Adsorbed layer on the rectangular lattice, with V₁, V₂, V₄, W₁ and W₂

The infinite rectangular lattice consists of the integer points (x, y), with metric R² = x² + 2y². Each site has an occupation n = 0 or 1, and H = Σ V nᵢnⱼ + Σ W nᵢnⱼnₖ, counting each pair once, with couplings labelled by symmetry class. The particles model adatoms on the hollow sites of an fcc(110) face, ignoring any lower symmetry of the substrate. W₁ acts on every image of the right triangle (0,0), (1,0), (0,1) (4 per site). W₂ acts on every image of the straight row (0,0), (1,0), (2,0) (1 per site).

class | R² | example | pairs per site
1 | 1 | (0,0) to (1,0) | 1
2 | 2 | (0,0) to (0,1) | 1
4 | 4 | (0,0) to (2,0) | 1

Bound the least energy per site E₀ at each coverage θ from 0 to 1, for (V₁, V₂, V₄, W₁, W₂) = (12, −3, 3, −2, −1), (20, −11, 3, −1, 4), (10, 1, 2, 2, 1), (5, 4, 3, 2, 1), (5, 1, 1, 1, −1), (10, −2, 2, 1, 1), (20, 7, 19, −1, −4), (4, 3, 3, 2, −2), (3, 1, 1, −1, 1) and (3, −2, 2, 1, −1).

With spatial averages θ = ⟨n⟩, P = ⟨nᵢnⱼ⟩ and T = ⟨nᵢnⱼnₖ⟩, the energy per site is E = V₁P₁ + V₂P₂ + V₄P₄ + 4W₁T₁ + W₂T₂. An inequality that holds in every state of a small cluster can be averaged over all the cluster's symmetry images. That makes it a linear constraint on these moments in any configuration, periodic or not. Below, a, b, c, … are the values on a cluster's sites, in order, and brackets give the classes of their pairs. Coexisting domains of two structures attain the chord between their points (θ, E). Kanamori's method proves a chord to be E₀ by writing E minus the chord as a sum of nonnegative terms.

For (12, −3, 3, −2, −1), E = 12P₁ − 3P₂ + 3P₄ − 8T₁ − T₂. A search of periodic cells suggests these structures, with moments (θ, P₁, P₂, P₄, T₁, T₂):
I: the empty lattice; (0, 0, 0, 0, 0, 0); E = 0
II: particles only where x ≡ 0 mod 3 (3-site cell); (1/3, 0, 1/3, 0, 0, 0); E = −1
III: particles only where x ≡ 0, 1 mod 4 (4-site cell); (1/2, 1/4, 1/2, 0, 1/4, 0); E = −1/2
IV: vacancies only where x ≡ 0 mod 3 (3-site cell); (2/3, 1/3, 2/3, 1/3, 1/3, 0); E = 1/3
V: the full lattice; (1, 1, 1, 1, 1, 1); E = 3

On the pair a (0,0), b (0,1) [in class 2], L₁ = ⟨b(1−a)⟩ = θ − P₂ ≥ 0.
On the right triangle a (0,0), b (1,0), c (0,1) [ab in class 1; abc in T₁], L₂ = ⟨ab(1−c)⟩ = P₁ − T₁ ≥ 0.
On (0,0), (1,0), (2,0) [ab, bc in class 1; abc in T₂], ⟨ab(1−c) + bc(1−a)⟩ = 2P₁ − 2T₂, so L₃ = P₁ − T₂ ≥ 0.
Chord I–II is exact, as E + 3θ = 3L₁ + 8L₂ + L₃ + 3P₁ + 3P₄ ≥ 0.
On (0,0), (1,0), (2,0) [ab, bc in class 1; ac in 4; abc in T₂], L₄ = ⟨(1−a)(1−b)(1−c)⟩ = 1 − 3θ + 2P₁ + P₄ − T₂ ≥ 0.
Chord II–III is exact, as E − (3θ − 2) = 3L₁ + 8L₂ + 2L₄ + P₄ + T₂ ≥ 0.
On (0,0), (2,0) [in class 4], L₅ = ⟨(1−a)(1−b)⟩ = 1 − 2θ + P₄ ≥ 0.
Chord III–IV is exact, as E − (5θ − 3) = 3L₁ + 8L₂ + 2L₄ + L₅ + T₂ ≥ 0.
On (0,0), (1,0) [in class 1], L₆ = ⟨(1−a)(1−b)⟩ = 1 − 2θ + P₁ ≥ 0.
Chord IV–V is exact, as E − (8θ − 5) = 3L₁ + 8L₂ + L₄ + 2L₅ + 2L₆ ≥ 0.

So at chemical potential μ the ground state has θ = 1/3 for −3 < μ < 3, θ = 1/2 for 3 < μ < 5 and θ = 2/3 for 5 < μ < 8. A linear program at fixed θ also bounds E₀, starting from the range that the one-site moment leaves each term alone (Fréchet's inequalities). The table gives its bound at the θ of II, III and IV as larger clusters are admitted, and the worst gap there, relative to the 19/8 by which III beats a random arrangement with the same θ, which has E = 15/8.

θ | 1/3 | 1/2 | 2/3 | gap
each term alone (Fréchet) | −4 | −6 | −3 | 232%
plus L on ≤ 3 sites | −1 | −1/2 | 1/3 | 0

For (20, −11, 3, −1, 4), E = 20P₁ − 11P₂ + 3P₄ − 4T₁ + 4T₂. The candidates are:
I: θ = 0, E = 0
II: θ = 1/3, E = −11/3
VI: particles only where x ≡ 0 mod 2 (2-site cell); (1/2, 0, 1/2, 1/2, 0, 0); E = −4
IV: θ = 2/3, E = −1
V: θ = 1, E = 12

Chord I–II is exact, as E + 11θ = 11L₁ + 4L₂ + 16P₁ + 3P₄ + 4T₂ ≥ 0.
Chord II–VI is exact, as E − (−2θ − 3) = 11L₁ + 4L₂ + 3L₄ + 10P₁ + 7T₂ ≥ 0.
Chord VI–IV is exact, as E − (18θ − 13) = 11L₁ + 4L₂ + 3L₄ + 10L₆ + 7T₂ ≥ 0.
On the sites of L₄, ⟨a(1−b)(1−c) + c(1−a)(1−b)⟩ = 2θ − 2P₁ − 2P₄ + 2T₂, so L₇ = θ − P₁ − P₄ + T₂ ≥ 0.
Chord IV–V is exact, as E − (39θ − 27) = 11L₁ + 4L₂ + 7L₅ + 20L₆ + 4L₇ ≥ 0.
So θ = 1/3 for −11 < μ < −2, θ = 1/2 for −2 < μ < 18 and θ = 2/3 for 18 < μ < 39. At θ = 1/2 the linear program's bound, with Fréchet's inequalities always kept, drops from −4 to −6 without L₂ and −11/2 without L₄. No other single L matters there.

For (10, 1, 2, 2, 1), E = 10P₁ + P₂ + 2P₄ + 8T₁ + T₂. The candidates are:
I: θ = 0, E = 0
VII: particles only where x − y ≡ 0 mod 3 (3-site cell); (1/3, 0, 0, 0, 0, 0); E = 0
VIII: particles only where x + y ≡ 0 mod 2 (2-site cell); (1/2, 0, 0, 1/2, 0, 0); E = 1
IX: vacancies only where x − y ≡ 0 mod 3 (3-site cell); (2/3, 1/3, 1/3, 1/3, 1/6, 0); E = 17/3
X: vacancies only where x + 2y ≡ 0 mod 4 (4-site cell); (3/4, 1/2, 1/2, 1/2, 1/4, 1/4); E = 35/4
V: θ = 1, E = 22

Chord I–VII is exact, as E = 10P₁ + P₂ + 2P₄ + 8T₁ + T₂ ≥ 0.
Chord VII–VIII is exact, as E − (6θ − 2) = 2L₄ + 6P₁ + P₂ + 8T₁ + 3T₂ ≥ 0.
On the sites of L₁, L₈ = ⟨(1−a)(1−b)⟩ = 1 − 2θ + P₂ ≥ 0.
On the rectangle a (0,0), b (1,0), c (0,1), d (1,1), add these lines, whose means follow the arrows:
  −(a + b + c + d) → −4θ
  abc + abd + acd + bcd → 4T₁
Over 2⁴ states the least sum is −2, so L₉ = 1 − 2θ + 2T₁ ≥ 0.
Chord VIII–IX is exact, as E − (28θ − 13) = 2L₄ + 6L₆ + L₈ + 4L₉ + 3T₂ ≥ 0.
Chord IX–X is exact, as E − (37θ − 19) = 3L₅ + 11L₆ + L₇ + L₈ + 4L₉ ≥ 0.
On (0,0), (1,0), (0,1) [ab in 1; ac in 2; abc in T₁], L₁₀ = ⟨a(1−b)(1−c)⟩ = θ − P₁ − P₂ + T₁ ≥ 0.
Chord X–V is exact, as E − (53θ − 31) = 3L₅ + 19L₆ + L₇ + 9L₈ + 8L₁₀ ≥ 0.
So θ = 1/3 for 0 < μ < 6, θ = 1/2 for 6 < μ < 28, θ = 2/3 for 28 < μ < 37 and θ = 3/4 for 37 < μ < 53. At θ = 1/2 the linear program's bound drops from 1 to 0 without L₄. No other single L matters there.

For (5, 4, 3, 2, 1), E = 5P₁ + 4P₂ + 3P₄ + 8T₁ + T₂. The candidates are:
I: θ = 0, E = 0
VII: θ = 1/3, E = 0
XI: particles only where x + 2y ≡ 0, 1 mod 4 (4-site cell); (1/2, 1/4, 0, 0, 0, 0); E = 5/4
IX: θ = 2/3, E = 16/3
X: θ = 3/4, E = 33/4
V: θ = 1, E = 21

Chord I–VII is exact, as E = 5P₁ + 4P₂ + 3P₄ + 8T₁ + T₂ ≥ 0.
Chord VII–XI is exact, as E − ((15/2)θ − 5/2) = (5/2)L₄ + 4P₂ + (1/2)P₄ + 8T₁ + (7/2)T₂ ≥ 0.
Chord XI–IX is exact, as E − ((49/2)θ − 11) = (5/2)L₄ + (1/2)L₅ + 4L₈ + 4L₉ + (7/2)T₂ ≥ 0.
Chord IX–X is exact, as E − (35θ − 18) = 4L₅ + 6L₆ + L₇ + 4L₈ + 4L₉ ≥ 0.
Chord X–V is exact, as E − (51θ − 30) = 4L₅ + 14L₆ + L₇ + 12L₈ + 8L₁₀ ≥ 0.
So θ = 1/3 for 0 < μ < 15/2, θ = 1/2 for 15/2 < μ < 49/2, θ = 2/3 for 49/2 < μ < 35 and θ = 3/4 for 35 < μ < 51. At θ = 1/2 the linear program's bound drops from 5/4 to 0 without L₄. No other single L matters there.

For (5, 1, 1, 1, −1), E = 5P₁ + P₂ + P₄ + 4T₁ − T₂. The candidates are:
I: θ = 0, E = 0
VII: θ = 1/3, E = 0
VIII: θ = 1/2, E = 1/2
X: θ = 3/4, E = 17/4
V: θ = 1, E = 10

Chord I–VII is exact, as E = L₃ + 4P₁ + P₂ + P₄ + 4T₁ ≥ 0.
Chord VII–VIII is exact, as E − (3θ − 1) = L₄ + 3P₁ + P₂ + 4T₁ ≥ 0.
Chord VIII–X is exact, as E − (15θ − 7) = L₄ + 3L₆ + L₈ + 2L₉ ≥ 0.
Chord X–V is exact, as E − (23θ − 13) = L₄ + 7L₆ + 5L₈ + 4L₁₀ ≥ 0.
So θ = 1/3 for 0 < μ < 3, θ = 1/2 for 3 < μ < 15 and θ = 3/4 for 15 < μ < 23. At θ = 1/2 the linear program's bound drops from 1/2 to 0 without L₄. No other single L matters there.

For (10, −2, 2, 1, 1), E = 10P₁ − 2P₂ + 2P₄ + 4T₁ + T₂. The candidates are:
I: θ = 0, E = 0
II: θ = 1/3, E = −2/3
VI: θ = 1/2, E = 0
IX: θ = 2/3, E = 4
X: θ = 3/4, E = 25/4
V: θ = 1, E = 15

Chord I–II is exact, as E + 2θ = 2L₁ + 10P₁ + 2P₄ + 4T₁ + T₂ ≥ 0.
Chord II–VI is exact, as E − (4θ − 2) = 2L₁ + 2L₄ + 6P₁ + 4T₁ + 3T₂ ≥ 0.
On a (−1,0), b (0,0), c (1,0), d (0,1) [ab, bc in 1; bd in 2; abc in T₂; abd, bcd in T₁], L₁₁ = ⟨abcd + b(1−a)(1−c)(1−d)⟩ = θ − 2P₁ − P₂ + 2T₁ + T₂ ≥ 0.
Chord VI–IX is exact, as E − (24θ − 12) = 2L₄ + 10L₆ + 2L₁₁ + T₂ ≥ 0.
Chord IX–X is exact, as E − (27θ − 14) = L₄ + L₅ + 12L₆ + 2L₁₁ ≥ 0.
Chord X–V is exact, as E − (35θ − 20) = 3L₅ + 15L₆ + L₇ + 2L₈ + 4L₁₀ ≥ 0.
So θ = 1/3 for −2 < μ < 4, θ = 1/2 for 4 < μ < 24, θ = 2/3 for 24 < μ < 27 and θ = 3/4 for 27 < μ < 35. At θ = 1/2 the linear program's bound drops from 0 to −1 without L₄. No other single L matters there.

For (20, 7, 19, −1, −4), E = 20P₁ + 7P₂ + 19P₄ − 4T₁ − 4T₂. The candidates are:
I: θ = 0, E = 0
VII: θ = 1/3, E = 0
XI: θ = 1/2, E = 5
IX: θ = 2/3, E = 44/3
V: θ = 1, E = 38

Chord I–VII is exact, as E = 4L₂ + 4L₃ + 12P₁ + 7P₂ + 19P₄ ≥ 0.
On a (−1,0), b (0,0), c (1,0), d (0,1) [bd in class 2; abc in T₂; abd, bcd in T₁], L₁₂ = ⟨abc(1−d) + bd(1−a)(1−c)⟩ = P₂ − 2T₁ + T₂ ≥ 0.
Chord VII–XI is exact, as E − (30θ − 10) = 10L₄ + 2L₁₂ + 5P₂ + 9P₄ + 4T₂ ≥ 0.
Chord XI–IX is exact, as E − (58θ − 24) = 10L₄ + 9L₅ + 5L₈ + 2L₁₂ + 4T₂ ≥ 0.
Chord IX–V is exact, as E − (70θ − 32) = 6L₄ + 13L₅ + 8L₆ + 5L₈ + 2L₁₂ ≥ 0.
So θ = 1/3 for 0 < μ < 30, θ = 1/2 for 30 < μ < 58 and θ = 2/3 for 58 < μ < 70. At θ = 1/2 the linear program's bound drops from 5 to 0 without L₄ and 4 without L₁₂. No other single L matters there.

For (4, 3, 3, 2, −2), E = 4P₁ + 3P₂ + 3P₄ + 8T₁ − 2T₂. The candidates are:
I: θ = 0, E = 0
VII: θ = 1/3, E = 0
XI: θ = 1/2, E = 1
X: θ = 3/4, E = 13/2
V: θ = 1, E = 16

Chord I–VII is exact, as E = 2L₃ + 2P₁ + 3P₂ + 3P₄ + 8T₁ ≥ 0.
Chord VII–XI is exact, as E − (6θ − 2) = 2L₄ + 3P₂ + P₄ + 8T₁ ≥ 0.
Chord XI–X is exact, as E − (22θ − 10) = 2L₄ + L₅ + 3L₈ + 4L₉ ≥ 0.
Chord X–V is exact, as E − (38θ − 22) = 2L₄ + L₅ + 8L₆ + 11L₈ + 8L₁₀ ≥ 0.
So θ = 1/3 for 0 < μ < 6, θ = 1/2 for 6 < μ < 22 and θ = 3/4 for 22 < μ < 38. At θ = 1/2 the linear program's bound drops from 1 to 0 without L₄. No other single L matters there.

For (3, 1, 1, −1, 1), E = 3P₁ + P₂ + P₄ − 4T₁ + T₂. The candidates are:
I: θ = 0, E = 0
VII: θ = 1/3, E = 0
III: θ = 1/2, E = 1/4
IV: θ = 2/3, E = 2/3
V: θ = 1, E = 2

Chord I–VII is exact, as E = 3L₂ + (1/2)L₁₂ + (1/2)P₂ + P₄ + (1/2)T₂ ≥ 0.
Chord VII–III is exact, as E − ((3/2)θ − 1/2) = 2L₂ + (1/2)L₄ + L₁₂ + (1/2)P₄ + (1/2)T₂ ≥ 0.
Chord III–IV is exact, as E − ((5/2)θ − 1) = 2L₂ + (1/2)L₄ + (1/2)L₅ + L₁₂ + (1/2)T₂ ≥ 0.
Chord IV–V is exact, as E − (4θ − 2) = 2L₂ + L₅ + L₆ + L₁₂ ≥ 0.
So θ = 1/3 for 0 < μ < 3/2, θ = 1/2 for 3/2 < μ < 5/2 and θ = 2/3 for 5/2 < μ < 4. At θ = 2/3 the linear program's bound drops from 2/3 to 1/3 without L₁₂. No other single L matters there.

For (3, −2, 2, 1, −1), E = 3P₁ − 2P₂ + 2P₄ + 4T₁ − T₂. The candidates are:
I: θ = 0, E = 0
II: θ = 1/3, E = −2/3
VI: θ = 1/2, E = 0
X: θ = 3/4, E = 9/4
V: θ = 1, E = 6

Chord I–II is exact, as E + 2θ = 2L₁ + L₃ + 2P₁ + 2P₄ + 4T₁ ≥ 0.
Chord II–VI is exact, as E − (4θ − 2) = (3/2)L₁ + 2L₄ + (1/2)L₁₁ + 3T₁ + (1/2)T₂ ≥ 0.
Chord VI–X is exact, as E − (9θ − 9/2) = 2L₄ + 2L₆ + (1/2)L₉ + L₁₀ + L₁₁ ≥ 0.
Chord X–V is exact, as E − (15θ − 9) = L₄ + L₅ + 5L₆ + 2L₈ + 4L₁₀ ≥ 0.
So θ = 1/3 for −2 < μ < 4, θ = 1/2 for 4 < μ < 9 and θ = 3/4 for 9 < μ < 15. At θ = 1/2 the linear program's bound drops from 0 to −1 without L₄. No other single L matters there.

The searches whose results were kept took 0.7 s.